Stark shift of 1-methyl-1,2,4-triazole at 50 kV/cm

Treat 1-methyl-1,2,4-triazole (SMILES Cn1cncn1) as a rigid rotor with principal axes a, b and c, ignoring nuclear spin. Its calculated dipole (B3LYP/def2-SVPD) is 3.16 D along the a axis and 1.06 D along the b axis. With no angular momentum about the field, a state is a function of the field's direction n = (x, y, z) in the frame (a, b, c). In GHz, with its rounded rotational constants, a coupling of 0.5034 per D·kV/cm and L = −i n×∇ on the unit sphere,

H = 9.51 L_x² + 3.77 L_y² + 2.75 L_z² − 79.5x − 26.7y.

Bound its lowest eigenvalue E, and how well 50 kV/cm orients the dipole. All claims are about this model, not about experiment.

Bounds, including derived ones and any figure marked "at least", are rounded outwards (lower ones down, upper ones up), and the field term's minimum is rounded down. Gaps and percentages come from the printed bounds.

The field term alone gives E ≥ −83.8639. To use the kinetic energy, take Barta's bound E ≥ min Hψ/ψ with ψ = exp(k·n). The linear part of this local energy is (6.52k_x − 79.5)x + (12.26k_y − 26.7)y, when k_z = 0, and the rest is −9.51(n×k)_x² − 3.77(n×k)_y² − 2.75(n×k)_z². Cancelling the linear part, with k ≈ (12.2, 2.18, 0), proves E ≥ −606, worse than before. The better choice k = (2.9, 0.8, 0) has

Hψ/ψ ≈ −60.592x − 16.892y − 1.76x² + 12.76xy − 23.128y² − 37.792z².

Add 37.8(x² + y² + z² − 1), which is zero, and complete the squares:

36.04(x + 0.177y − 0.8406)² + 13.54(y − 0.2276)² + 0.0079z² − 63.969.

Done in exact fractions, this gives E ≥ −63.97.

From above, k = (3.4, 0.9, 0) has |⟨n⟩| = coth 2|k| − 1/(2|k|) = 0.8578390, with |k| = 3.517101, and energy (0.8578390/3.517101)(3.26·3.4² + 6.13·0.9² − 79.5·3.4 − 26.7·0.9). Hence E ≤ −61.385.

For a convergent ladder, keep the spherical harmonics up to J, and within the rest replace the field term by its minimum, about −83.8639. That lowers H and leaves only shell J + 1 coupled; higher shells lie above 2.75(J + 2)(J + 3) − 83.8639. At J = 0 the coupled levels solve E = −79.5²/[3(−77.34 − E)] − 26.7²/[3(−71.60 − E)], the rest of shell 1 lies at −70.58, and the bound is the least of all these.

J | lower | Ritz (upper) | gap/|E| | time
0 | −101 | 0 | 164% | 6 ms
1 | −90 | −45 | 73% | 6 ms
2 | −75 | −57 | 29% | 6 ms
3 | −63.2 | −60.8 | 3.9% | 6 ms
4 | −61.56 | −61.40 | 0.26% | 7 ms
5 | −61.4758 | −61.4680 | 0.013% | 8 ms
6 | −61.47251 | −61.47223 | 0.00046% | 10 ms
7 | −61.472417 | −61.472409 | 1.3×10⁻⁵% | 10 ms
8 | −61.472415 | −61.472414 | 1.6×10⁻⁶% | 20 ms

So the exponentials miss E by 4.1% from below and 0.14% from above, and the ladder passes them at J = 3 and J = 4. Second-order perturbation theory, −(79.5²/6.52 + 26.7²/12.26)/3 = −343, is too low by at least 280. Harmonic libration about the field, with quanta 21.48 and 27.02, gives half their sum less 83.8639, or −59.61, too high by at least 1.8. Taken alone, the dipole along a gives [−58.422, −58.421] and the dipole along b gives [−12.015, −12.014]; their sum is too low by at least 8.9.

E is concave in the field, and its slope against the relative field is −√(79.5² + 26.7²)⟨cos⟩, for the angle between dipole and field. At 49.5 and 50.5 kV/cm it is at least −60.75552 and −62.18993, against at most −61.47241 midway. So (−60.75552 + 61.47241)/0.01 ≤ √(79.5² + 26.7²)⟨cos⟩ ≤ (−61.47241 + 62.18993)/0.01, and for 1-methyl-1,2,4-triazole ⟨cos⟩ lies in [0.85482, 0.85558]. The last Ritz state has ⟨n⟩ = (0.826, 0.226, 0), uncertified, for a dipole along (0.948, 0.318, 0). The next eigenvalue of this H, 6.52 above E without a field, lies in [−34.82133, −34.82132] by the last row's matrices, which is 26.6510 to 26.6511 above it.

Gaps and ratios use the printed bounds unless stated. Intermediate decimals and uncertified values are each rounded from full precision, but the libration estimate uses the printed ones. The comparisons with E use the table's best bounds, which are tighter than the worked exponentials'.